Band bottom of a body-centred tetragonal array of antidots with space group I4̄2d

A particle in the infinite continuum has H = −∇²/(4π²) + V. The cell is spanned by perpendicular vectors of lengths 1, 1 and 1.5, with the extra translation (1/2, 1/2, 1/2). With centres in fractional coordinates, V = 0.5 in balls of radius 0.26 centred at (0.15, 3/4, 1/8), (1/4, 0.15, 7/8), (1/4, 0.35, 3/8) and (0.35, 3/4, 5/8); and V = 0 elsewhere. Bound its least energy E₀.

Bounds are rounded outwards (lower ones down, upper ones up), and each term in a sum's upper bound is rounded up. Percentage widths come from the printed numbers.

The balls fill f = 8×(4π/3)×0.26³/1.5 ≈ 0.392652 of the cell. So ⟨V⟩ ≈ 0.196326, its variance is σ² ≈ 0.05962, and 0 ≤ E₀ ≤ 0.1964. Wave vectors are listed in the reciprocal basis, so exp(2πi G·r) is periodic for integers G = (h, j, l) with h + j + l even, and |G|² = h² + j² + (4/9)l². The ground state is periodic, and every wave but the constant has kinetic energy t = |G|² ≥ 13/9. Temple's bound is ⟨V⟩ − σ²/(13/9 − ⟨V⟩) ≥ 0.1485. Capping all those t at 13/9 lowers H to 13/9 + V minus 13/9 times the projector on the constant. So E is a lower bound if 13/9 + V − E is positive, with harmonic mean at least 13/9. At E = 0.1588 that mean is 1/(0.392652/(13/9 + 0.3412) + 0.607348/(13/9 − 0.1588)) ≈ 1.44446.

The Fourier coefficients are V(G) = V f F S, where F = 3(sin x − x cos x)/x³ at x = 2π|G| × radius, and S is the mean of exp(−2πi G·r) over the centres. Let w sum |V(G)|² over a set of equivalent G, so that by Parseval the w total σ². Among the first shells, it vanishes for (0, 0, 2) and (1, 1, 0). Off the constant, H ≥ t, so by the Schur complement any E below 13/9 with Σ w/(t − E) ≤ ⟨V⟩ − E is a lower bound. Try E = 0.177, with F and w calculated from unrounded values:

G | count | t | x | F | S | w | w/(t − 0.177) ≤
(1, 0, 1) | 8 | 13/9 | 1.96 | 0.664 | 0.208 − 0.208i | 0.01174 | 0.00927
(1, 1, 2) | 8 | 34/9 | 3.18 | 0.294 | −0.809i | 0.01747 | 0.00486
(2, 0, 0) | 4 | 4 | 3.27 | 0.268 | −0.655 | 0.004745 | 0.00125
(1, 0, 3) | 8 | 5 | 3.65 | 0.166 | −0.208 − 0.208i | 0.000734 | 0.00016
(2, 1, 1) | 16 | 49/9 | 3.81 | 0.128 | 0.128 − 0.544i | 0.003166 | 0.00061
(2, 0, 2) | 8 | 52/9 | 3.93 | 0.103 | −0.345i | 0.000387 | 0.00007

The remaining 0.0214, or 36% of σ², has t ≥ 64/9 and adds at most 0.00309. The total, 0.01931, is under ⟨V⟩ − E ≥ 0.01932, so E₀ ≥ 0.177, which beats 0.1588.

Now keep all waves below t = Λ, and write [g] for a function's matrix in them. Schur's bound subtracts ([V²] − [V]²)/(Λ − E) from [V]. Capping the kinetic energy at Λ replaces [V] by [1/(Λ + V − E)]⁻¹ − Λ + E, since a positive g is at least [1/g]⁻¹. Either way, E is a lower bound if t plus that matrix has no eigenvalue below E.

waves | Λ | Ritz (upper) | Schur | capped | width/(⟨V⟩ − E₀) | time
1 | 13/9 | 0.197 | 0.150 | 0.158 | 257% | 3 ms
15 | 34/9 | 0.189 | 0.175 | 0.176 | 86% | 4 ms
59 | 64/9 | 0.1820 | 0.1789 | 0.1790 | 20% | 12 ms
153 | 121/9 | 0.1816 | 0.1802 | 0.1803 | 8.6% | 67 ms
379 | 229/9 | 0.18126 | 0.18078 | 0.18078 | 3.2% | 0.6 s
975 | 421/9 | 0.18114 | 0.18096 | 0.18096 | 1.2% | 8.2 s

So 0.18096 ≤ E₀ ≤ 0.18114. The table's percentages take ⟨V⟩ − E₀ as 0.015186. From 153 waves on, the width falls about as Λ^−1.6. The Ritz state has kinetic energy 0.015, and 33% of its weight in the balls, which fill 39%.

Second-order perturbation theory has Σw/t ≈ 0.00813 + 0.00462 + 0.00119 + 0.00015 + 0.00058 + 0.00007, plus at most 0.00301. Its energy, in [0.1785, 0.1816], isn't placed on either side of E₀ by these bounds.

At other strengths:

V scaled by | ⟨V⟩ | capped, one wave | E₀ from 379 waves
−1 | −0.1963 | −0.2396 | [−0.21238, −0.21186]
0.25 | 0.0491 | 0.0465 | [0.04809, 0.04813]
1 | 0.1963 | 0.1588 | [0.18078, 0.18126]
4 | 0.7853 | 0.3688 | [0.5639, 0.5699]